Ground-space overlaps and the gap of a 5-state chain with a matrix-product ground state

On an infinite chain with the states |0⟩, |1⟩, |2⟩, |3⟩, |4⟩, Ω has amplitudes ⋯A(s₁)A(s₂)⋯, where
A(0) = [[0,0,1], [−1,0,0], [0,−3,0]]
A(1) = [[0,1,0], [0,0,3], [2,0,0]]
A(2) = [[3,0,0], [0,1,0], [0,0,1]]
A(3) = [[1,0,0], [0,−2,0], [0,0,1]]
A(4) = [[0,2,0], [0,0,1], [−1,0,0]]
In H = Σhᵢ, each h projects 2 adjacent sites on the kernel of their density matrix in Ω. Bound the bulk gap Δ.

All bounds are rounded outwards (lower ones down, upper ones up). Percentages come from the printed bounds.

The entries of A(s₁)A(s₂) give the 2-site states that occur in Ω:
(1,1): 2|01⟩ − |04⟩ − |10⟩ + 9|22⟩ + 3|23⟩ + 3|32⟩ + |33⟩ − 2|40⟩
(1,2): −3|00⟩ + |12⟩ − 2|13⟩ + 3|21⟩ + 6|24⟩ + |31⟩ + 2|34⟩ + 2|42⟩ − 4|43⟩
(1,3): |02⟩ + |03⟩ + 3|11⟩ + |14⟩ + 3|20⟩ + |30⟩ + 6|41⟩ + 2|44⟩
(2,1): −3|02⟩ − |03⟩ + 6|11⟩ − 3|14⟩ − |20⟩ + 2|30⟩ + 2|41⟩ − |44⟩
(2,2): −|01⟩ − 2|04⟩ − 9|10⟩ + |22⟩ − 2|23⟩ − 2|32⟩ + 4|33⟩ − 3|40⟩
(2,3): −|00⟩ + 3|12⟩ + 3|13⟩ + 3|21⟩ + |24⟩ − 6|31⟩ − 2|34⟩ + |42⟩ + |43⟩
(3,1): 3|00⟩ + 6|12⟩ + 2|13⟩ + 2|21⟩ − |24⟩ + 2|31⟩ − |34⟩ − 3|42⟩ − |43⟩
(3,2): −3|02⟩ + 6|03⟩ + 2|11⟩ + 4|14⟩ − 3|20⟩ − 3|30⟩ − |41⟩ − 2|44⟩
(3,3): −9|01⟩ − 3|04⟩ + 2|10⟩ + |22⟩ + |23⟩ + |32⟩ + |33⟩ − |40⟩
They span 9 of 25 dimensions. Products of length 2 span all 3×3 matrices and 3 sites have exactly 9 zero-energy states. So on any longer stretch those differ only by their end indices, and Ω is the infinite chain's only one.

Lower bounds. Let εₘ be the least nonzero level of m consecutive terms with open ends. Terms more than 1 apart commute, so their products are ≥ 0, and ‖h‖ ≤ 1. Squaring the block and adding its translates, as Knabe did, then gives Δ ≥ (mεₘ − 1)/(m − 1), which no length below makes positive. A semidefinite program also finds a γ for which H² − γH splits into positive m-term pieces and positive distant products, so Δ ≥ γ.
m | largest matrix | εₘ ≥ | unknowns in the program | γ | seconds
2 | 42 | 0.0826 | 51 | fails (≈ −0.51) | 0.08
3 | 209 | 0.0987 | 2301 | 0.0866 | 6

The transfer map E(X) = ΣA(s)XA(s)ᵀ is [[10,5,1], [1,5,10], [5,9,2]] on X₁₁,X₂₂,X₃₃ and [[1,5,−1], [3,−1,5], [0,−3,4]] on X₁₂,X₂₃,X₃₁ (likewise transposed). From (x − 16)(x² − x − 36)(x³ − 4x² − x + 40)² = 0 its top eigenvalue is λ = 16, with left eigenvector L = diag(64, 79, 61) and right R = diag(1, 1, 1). The next in modulus is 6.52, so the correlation length is 1.11.

Inner products of n-site ground states are entries of Eⁿ, here block by block:
E²: [[110,84,62], [65,120,71], [69,88,99]]; [[16,3,20], [0,1,12], [−9,−9,1]]
E³: [[1494,1528,1074], [1125,1564,1407], [1273,1676,1147]]; [[25,17,79], [3,−37,53], [−36,−39,−32]]
They fix δ = ‖G_XY G_YZ − G_XYZ‖, where G projects on the zero-energy states of adjacent stretches X, Y, Z. Following Fannes, Nachtergaele and Werner, cover the chain by blocks XY of m terms, s = |X| = |Z| sites apart. Each is at least εₘ(1 − G), and those projectors add up to an operator with gap at least 1 − 2δ. Averaging over the s placements gives Δ ≥ (s/m)εₘ(1 − 2δ):
2+1+2 sites: δ ≤ 0.658, no bound
2+2+2 sites: δ ≤ 0.191, Δ ≥ (2/3)·0.0987·0.618 ≥ 0.0406
Nachtergaele's martingale method instead sorts an excitation by the leftmost site Z at which it leaves the ground space. If YZ has n sites and m terms, X is infinite and δ√n < 1, then Δ ≥ εₘ(1 − δ√n)²/m:
∞+2+1 sites: δ ≤ 0.185, δ√3 ≤ 0.321, Δ ≥ 0.0826·0.679²/2 ≥ 0.0190
∞+3+1 sites: δ ≤ 0.107, δ√4 ≤ 0.214, Δ ≥ 0.0987·0.786²/3 ≥ 0.0203

One site has density matrix [[692,0,0,0,0], [0,1019,0,0,243], [0,0,716,95,0], [0,0,95,441,0], [0,243,0,0,396]]/3264. A single mode Σₓe^(ikx)(Oₓ − ⟨O⟩)Ω is orthogonal to Ω, so Δ is at most its energy f/S, where f and S are the Fourier sums over all x of ⟨O₀†HOₓ⟩ and of the connected Cₓ = ⟨O₀†Oₓ⟩. Cₓ and S come from unrounded values. The 9 best distinct bounds from the |s⟩⟨t|, with k the best multiple of π/2 or π/3 for each O:
O | ⟨O⟩ | C₀, C₁, C₂ | f | k | S | Δ ≤
|0⟩⟨0| | 173/816 | 0.167, −0.0219, 0.0228 | 0.1507 + 0.002608 cos k | π | 0.2671 | 0.555
|0⟩⟨3| | 0 | 147/1088, −149/6528, 0.00510 | 0.13898 − 0.029932 cos k | π | 0.19175 | 0.881
|0⟩⟨4| | 0 | 33/272, 0.0150, 0.000892 | 0.1216 − 0.001813 cos k | 0 | 0.1477 | 0.812
|1⟩⟨0| | 0 | 173/816, −0.00986, 0.00315 | 0.1737 − 0.02449 cos k | 0 | 0.2002 | 0.746
|1⟩⟨1| | 0.312 | 0.215, −0.0273, 0.00634 | 0.1820 − 0.007375 cos k | π | 0.2914 | 0.650
|1⟩⟨2| | 0 | 179/816, 0.0313, 0.0130 | 0.2187 − 0.04034 cos k | 0 | 0.3153 | 0.566
|1⟩⟨3| | 0 | 147/1088, −0.0250, 9/69632 | 0.1069 − 0.01368 cos k | π | 0.1873 | 0.644
|2⟩⟨2| | 179/816 | 0.171, 140/2601, 127/5202 | 0.152 − 0.0221 cos k | 0 | 0.359 | 0.362
|2⟩⟨4| | 0 | 33/272, 0.0197, 0.00475 | 0.12633 + 0.016978 cos k | 0 | 0.16759 | 0.856
Optimizing a plane wave of one tensor that replaces the A's on 1, 2, 3 sites (36, 180, 900 parameters, 5 s) gives Δ ≤ 0.157, 0.132, 0.128 at k = 0.

So 0.0866 ≤ Δ ≤ 0.128, a width of 32% of the upper bound. Overlapping blocks reach 32% of the upper bound, and the martingale method 16%.